Spectral gap of a quantum graph with twelve vertices and 20 wires

The wires are AC, AJ, BD, DH, IJ of length 1; AB, CF, FG, JK of length 2; DF, EH, GH, GJ, GK, HI of length 3; BE, BK, CD, EL, FI of length 4. The Hamiltonian is −d²/dx², with ψ continuous and outgoing slopes that add up to zero at each vertex, so λ₁ = 0. Bound the gap λ₂. How far does it rise when two vertices are merged?

Bounds are rounded outwards (lower ones down, upper ones up). Percentages and ratios come from the printed bounds.

Cutting EL disconnects the graph, so rearrangement compares it only with an interval of the same length 51 (Nicaise): λ₂ ≥ π²/2601 ≥ 0.00379.

From above, take ψ linear on each wire, with A = −2, B = 0, C = −2, D = −1, E = 6, F = −2, G = −2, H = 0, I = −2, J = −2, K = −2, L = 12.

wire | ℓ | ∫ψ′² | ∫ψ | ∫ψ²
AB | 2 | 2 | −2 | 8/3
AC | 1 | 0 | −2 | 4
AJ | 1 | 0 | −2 | 4
BD | 1 | 1 | −1/2 | 1/3
BE | 4 | 9 | 12 | 48
BK | 4 | 1 | −4 | 16/3
CD | 4 | 1/4 | −6 | 28/3
CF | 2 | 0 | −4 | 8
DF | 3 | 1/3 | −9/2 | 7
DH | 1 | 1 | −1/2 | 1/3
EH | 3 | 12 | 9 | 36
EL | 4 | 9 | 36 | 336
FG | 2 | 0 | −4 | 8
FI | 4 | 0 | −8 | 16
GH | 3 | 4/3 | −3 | 4
GJ | 3 | 0 | −6 | 12
GK | 3 | 0 | −6 | 12
HI | 3 | 4/3 | −3 | 4
IJ | 1 | 0 | −2 | 4
JK | 2 | 0 | −4 | 8
all | 51 | 153/4 | −9/2 | 529

With its mean removed, λ₂ ≤ (153/4)/(529 − (−9/2)²/51) = 2601/35945 ≤ 0.07237.

On all such functions, ∫ψ′² − 0.069∫ψ² has the diagonal (2.408, 1.747, 1.589, 2.376, 0.5803, 1.330, 1.247, 1.77, 1.399, 2.672, 0.8763, 0.158) and the off-diagonals −1.0115 for ℓ = 1, −0.523 for ℓ = 2, −0.3678 for ℓ = 3 and −0.296 for ℓ = 4. Of its pivots 2.41, 1.63, 1.13, 1.59, 0.500, 0.871, 0.933, −0.033, 13.7, 6.38, 1.27, 0.0061, one is negative, so these functions' gap exceeds 0.069. The rest of a general ψ vanishes at the vertices, adds its energy without a cross term, and costs at least π²/16. By Cauchy–Schwarz, 1/λ₂ ≤ 1/0.069 + 16/π², so λ₂ ≥ 0.06205. Dividing the wires into equal elements, the same two arguments give:

length | nodes | lower | upper | width/upper | time
1 | 43 | 0.06529 | 0.06574 | 0.68% | 4 ms
1/2 | 94 | 0.06535 | 0.06547 | 0.18% | 9 ms
1/4 | 196 | 0.065369 | 0.065398 | 0.044% | 30 ms
1/8 | 400 | 0.0653735 | 0.0653804 | 0.011% | 0.1 s

On a wire of length ℓ, a solution of energy k² is fixed by its end values, which allows an exact count. The number of levels below k² is Σ⌊kℓ/π⌋ plus the number of negative Gaussian pivots of the vertex matrix with diagonal Σ cot kℓ and off-diagonals −1/sin kℓ.

Here every kℓ is below π, so only the pivots count.

k | pivots, A to L | count
0.25568 | 9.43, 6.39, 4.45, 6.20, 1.94, 3.41, 3.67, −0.159, 45.2, 24.4, 4.95, 4.3×10⁻⁵ | 1
0.25569 | 9.43, 6.39, 4.45, 6.20, 1.94, 3.41, 3.67, −0.159, 45.1, 24.4, 4.95, −4.5×10⁻⁵ | 2

The count alone gives 0.0653722 ≤ λ₂ ≤ 0.0653774, and its lower bound is 17 times the first one. The elements' best lower bound is sharper, so in all 0.0653735 ≤ λ₂ ≤ 0.0653774.

Merging is one constraint, so the new gap lies between λ₂ and λ₃. The same count gives λ₃ ≤ 0.2128, and is repeated for eight of the 66 pairs, starting where the trial ψ differs most.

merged | trial ψ at its vertices | new λ₂ ≥ | new λ₂ ≤ | change of midpoint
A with L | −2, 12 | 0.14672 | 0.14673 | +124%
H with L | 0, 12 | 0.12030 | 0.12031 | +84%
B with E | 0, 6 | 0.11072 | 0.11073 | +69%
B with J | 0, −2 | 0.069780 | 0.069781 | +6.7%
B with D | 0, −1 | 0.065755 | 0.065756 | +0.58%
A with F | −2, −2 | 0.065617 | 0.065618 | +0.37%
C with J | −2, −2 | 0.065414 | 0.065416 | +0.06%
I with J | −2, −2 | 0.065418 | 0.065419 | +0.07%

Among these, the largest rise is 124%, for A with L.